Random springs in a harmonic four-dimensional hypercubic lattice: the zero-point energy

Atoms of mass 1 on the infinite four-dimensional hypercubic lattice have one displacement x each. A site has 8 neighbours. A bond costs ½K(x_i − x_j)², with K = 1. Independently, with probability 1/4, each bond has its stiffness multiplied by 4.
Bound the quantum ground-state energy per atom, e, with ħ = 1.

Bounds and ranges, including those in percent, are rounded outwards (lower ends down, upper ends up). Gaps and other percentages come from the printed bounds.

Let ξ = 1 or 4 be the factor on a bond's stiffness, so that ξ_k = ⟨ξᵏ⟩ = 7/4, 19/4, 67/4, 259/4, 1027/4. With D the force-constant matrix in mass-weighted coordinates, e = ½ tr √D per atom. This is 1.38865 to 1.38886 if every ξ = 1, and 2.77731 to 2.77771 if every ξ = 4. It is jointly concave in the ξ's and, as a trace norm, jointly convex in their square roots. By Jensen's inequality, the uniform crystal with ξ = 7/4 gives e ≤ 1.838, and that with ξ = 25/16 = ⟨√ξ⟩² gives e ≥ 1.735. The latter is also the energy of two pure domains, up to rounding.

At most μ₀ = 1 mode per atom can have ω > 0. The moments μ_k = tr Dᵏ per atom are sums over closed walks on the springs. Staying on one has the weight K(1/m_i + 1/m_j), and stepping to another at the same atom ±K/m. Using one bond j times brings a factor ξ_j:
μ₁ = 8ξ₁ = 14
μ₂ = 16ξ₂ + 56ξ₁² = 495/2
μ₃ = 32ξ₃ + 336ξ₁ξ₂ + 336ξ₁³ = 20519/4
μ₄ = 64ξ₄ + 896ξ₁ξ₃ + 504ξ₂² + 4144ξ₁²ξ₂ + 1728ξ₁⁴ = 236537/2
μ₅ = 128ξ₅ + 2240ξ₁ξ₄ + 2800ξ₂ξ₃ + 14000ξ₁²ξ₃ + 15680ξ₁ξ₂² + 37440ξ₁³ξ₂ + 8160ξ₁⁵ = 93880713/32

Now 2e sums ω over the modes, and μ_k sums ω²ᵏ. By Hölder's inequality, e ≤ ½√(μ₀μ₁) ≤ 1.8709 and e ≥ ½√(μ₁³/μ₂) ≥ 1.6648. Polynomials that are nonnegative for ω ≥ 0 and have no odd power beyond ω, summed over the modes, do better:
(ω − 3)²(ω − 5)²(ω² + 16ω + 79) = ω⁶ − 83ω⁴ + 3811ω² − 15360ω + 17775 ≥ 0, so 30720e ≤ 17775μ₀ + 3811μ₁ − 83μ₂ + μ₃, or e ≤ 1.8137.
ω(ω − 3)²(ω − 5)²(79ω³ + 1264ω² + 7201ω + 15360) = 79ω⁸ − 5597ω⁶ + 145549ω⁴ − 2066175ω² + 3456000ω ≥ 0, so 6912000e ≥ 2066175μ₁ − 145549μ₂ + 5597μ₃ − 79μ₄, or e ≥ 1.7753.

Such polynomials with n double roots need the moments up to μ_2n, and the best roots are Gauss nodes. The moments are exact, from an expansion in the fluctuations of ξ with the listed number of terms.
n | μ_2n/μ_(2n−1) | terms | e ≥ | e ≤ | gap/upper bound | seconds from n − 1 to n
2 | 23.1 | 477 | 1.7805 | 1.8136 | 1.8% | 0.004
3 | 26.2 | 8501 | 1.8000 | 1.8087 | 0.48% | 0.03
4 | 28.1 | 148091 | 1.8045 | 1.8077 | 0.18% | 0.6
5 | 29.5 | 2553555 | 1.80600 | 1.80735 | 0.075% | 17
In all, 1.80600 ≤ e ≤ 1.80735.

The random mixture lies 4.02% to 4.13% above two pure domains. At other probabilities, with n = 4:
probability | μ₁ | μ₂ | e ≥ | e ≤ | excess over domains
0.1 | 10.4 | 134.64 | 1.56125 | 1.56395 | 2.1% to 2.4%
0.5 | 20 | 486 | 2.16799 | 2.17074 | 4.0% to 4.3%
0.75 | 26 | 787.5 | 2.48844 | 2.49075 | 2.3% to 2.5%
0.9 | 29.6 | 998.64 | 2.66438 | 2.66649 | 0.96% to 1.07%